A lower bound from overlapping impurity models for the dianion of p-quaterphenyl in the Hubbard model

The neutral parent is C₂₄H₁₈, with the SMILES c1ccc(-c2ccc(-c3ccc(-c4ccccc4)cc3)cc2)cc1. Its 24 carbons, numbered in that order, have one π orbital each, and the 27 bonds are 1–2–…–18, 19–20, 21–22, 23–24, 1–24, 4–23, 5–22, 8–21, 9–20, 12–19 and 13–18. The Hamiltonian is H = −t Σ hᵢⱼ + U Σ nᵢ↑nᵢ↓, where hᵢⱼ = Σσ (c†ᵢσ cⱼσ + h.c.) hops along a bond. Here t = 1 and U = 4, so energies are in units of t.

We bound E₀, the lowest energy of this finite lattice model with 26 π electrons, by writing H as small impurity models plus free electrons.

Bounds are rounded outwards (lower ones down, upper ones up). Gaps and their percentages come from the printed numbers.

The Hückel levels are ±2.375, ±2.259, ±2.072, ±1.820, ±1.515, ±1.175, ±1 (four times), ±0.828 and ±0.536, so 26 free electrons close a shell below a gap of 0.292. The best determinant found, which breaks spin symmetry with |n↑ − n↓| up to 0.75, gives −6.238 and a matrix-product state of bond dimension 320 gives E₀ ≤ −9.789. The difference, 3.551, serves as the correlation energy.

Let P be the spin-summed density matrix of free electrons at a temperature τ. For τ = 1, the best of seven tried for single atoms, the chemical potential is 0.26 and the occupations, each rounded from its full value, are 1.87, 1.85, 1.82, 1.78, 1.71, 1.61, 1.56 (×4), 1.50, 1.38, 0.86, 0.72, 0.65 (×4), 0.57, 0.44, 0.35, 0.28, 0.24 and 0.21. In P, atom i is tied to just one other orbital, its bath fᵢ ∝ Σ Pᵢⱼcⱼ over j ≠ i. Since 4n↑n↓ = 2(n − 1)² + 2(n − 1), we take from H, for each atom, the two-orbital piece 2(nᵢ − 1)² − vΣσ(c†ᵢσfᵢσ + h.c.) + a(nᵢ − 1) + b(Σσ f†ᵢσfᵢσ − 1), with fᵢ normalized. What remains has no interaction, and the lowest energies of all the parts add up to a lower bound, although the fᵢ overlap. A piece's lowest energy is taken over all electron numbers. Below, fᵢ is row i of 100P, rounded and without its smallest entries, for the first of the equivalent atoms; v, a and b are tuned; and the slack is the piece's mean in the symmetry-averaged trial state less its bound.

atoms | fᵢ ∝ | v | a | b | energy ≥ | slack
1, 16 | 40c₂ + 40c₂₄ − 5c₄ − 2c₃ − 2c₂₃ | 0.6 | −0.91 | −0.37 | −0.5850 | 0.125
2, 15, 17, 24 | 41c₃ + 40c₁ − 5c₂₃ − 2c₅ − 2c₂₄ | 0.64 | −0.86 | −0.37 | −0.6422 | 0.111
3, 14, 18, 23 | 41c₂ + 38c₄ − 5c₂₄ − 2c₁ − 2c₆ − 2c₂₂ | 0.58 | −0.91 | −0.35 | −0.5546 | 0.121
4, 13 | 38c₃ + 38c₂₃ + 36c₅ − 5c₁ − 2c₇ − 2c₂₁ | 0.66 | −0.99 | −0.42 | −0.6808 | 0.151
5, 12 | 38c₆ + 38c₂₂ + 36c₄ − 5c₈ − 2c₂ − 2c₂₄ | 0.65 | −0.94 | −0.41 | −0.6613 | 0.154
6, 11, 19, 22 | 41c₇ + 38c₅ − 5c₂₁ − 2c₃ − 2c₉ − 2c₂₃ | 0.61 | −0.93 | −0.37 | −0.6003 | 0.109
7, 10, 20, 21 | 41c₆ + 38c₈ − 5c₂₂ − 2c₄ − 2c₁₀ − 2c₂₀ | 0.62 | −0.9 | −0.32 | −0.6178 | 0.116
8, 9 | 38c₇ + 38c₂₁ + 36c₉ − 5c₅ − 2c₁₁ − 2c₁₉ | 0.66 | −0.95 | −0.42 | −0.6774 | 0.152

The 24 pieces add up to at least −14.8686. H's one-body matrix less theirs has eigenvalues e = 0.963, 0.985, 1.000, 1.011, 1.057, 1.078, 1.113, 1.137 (twice), 1.139 (twice), 1.145, 1.146, 1.148 (twice), 1.151, 1.152 (twice), 1.288, 1.525, 1.751, 2.000, 2.202 and 2.291, and the remainder is Σ e(n − 1) over those orbitals, plus (U/2)(26 − 24) = 4. With 26 electrons Σ e(n − 1) is at least −2.759, so E₀ ≥ 4 − 2.759 − 14.8686 = −13.6276. The 24 pieces' slacks add up to 2.992, which is 78% of the 3.8386 between this and the upper bound. The pieces take so much hopping that the gap at the Fermi level shrinks from 0.292 to almost nothing in the remainder.

With P unrounded, τ sets how far the baths reach. A piece can also be a bond with its baths (orthogonalized to it and each other), any one-body terms and tuned shares of U. Each bound is found and verified in about 0.7 s for atoms and 2.5 s for bonds, and gaps are shares of the correlation energy.

τ | neighbours' share of Σ Pᵢⱼ², i ≠ j | E₀ ≥ from 24 atoms | gap | E₀ ≥ from 27 bonds | gap
0.1 | 87% | −15.555 | 162% | −13.214 | 96%
0.2 | 90% | −14.750 | 140% | −12.673 | 81%
0.3 | 91% | −14.612 | 136% | −12.477 | 76%
0.5 | 95% | −14.034 | 120% | −12.082 | 65%
0.7 | 97% | −13.715 | 111% | −11.803 | 57%
1 | 99% | −13.631 | 108% | −11.647 | 52%
2 | 99.9% | −14.044 | 120% | −11.988 | 62%

At τ = 1, the 36 connected triples with their baths (up to six orbitals, 86 s) give E₀ ≥ −10.900, a gap of 31%. Without baths, the bounds and gaps are −24.090 (403%) for atoms, −19.266 (267%) for bonds, −14.441 (131%) for triples and −12.649 (81%) for connected sets of four. At best, −10.900 ≤ E₀ ≤ −9.789. At other U, the best of those temperatures give:

U | best determinant | E₀ ≤ | τ | E₀ ≥ from atoms | gap | τ | E₀ ≥ from bonds | gap
0.5 | −28.561 | −28.657 | 0.2 | −28.913 | 267% | 0.3 | −28.786 | 134%
1 | −25.034 | −25.418 | 0.2 | −26.096 | 177% | 0.3 | −25.733 | 82%
2 | −17.983 | −19.504 | 0.5 | −21.313 | 119% | 0.5 | −20.352 | 56%
8 | 7.307 | 3.835 | 2 | −2.113 | 171% | 2 | 0.791 | 88%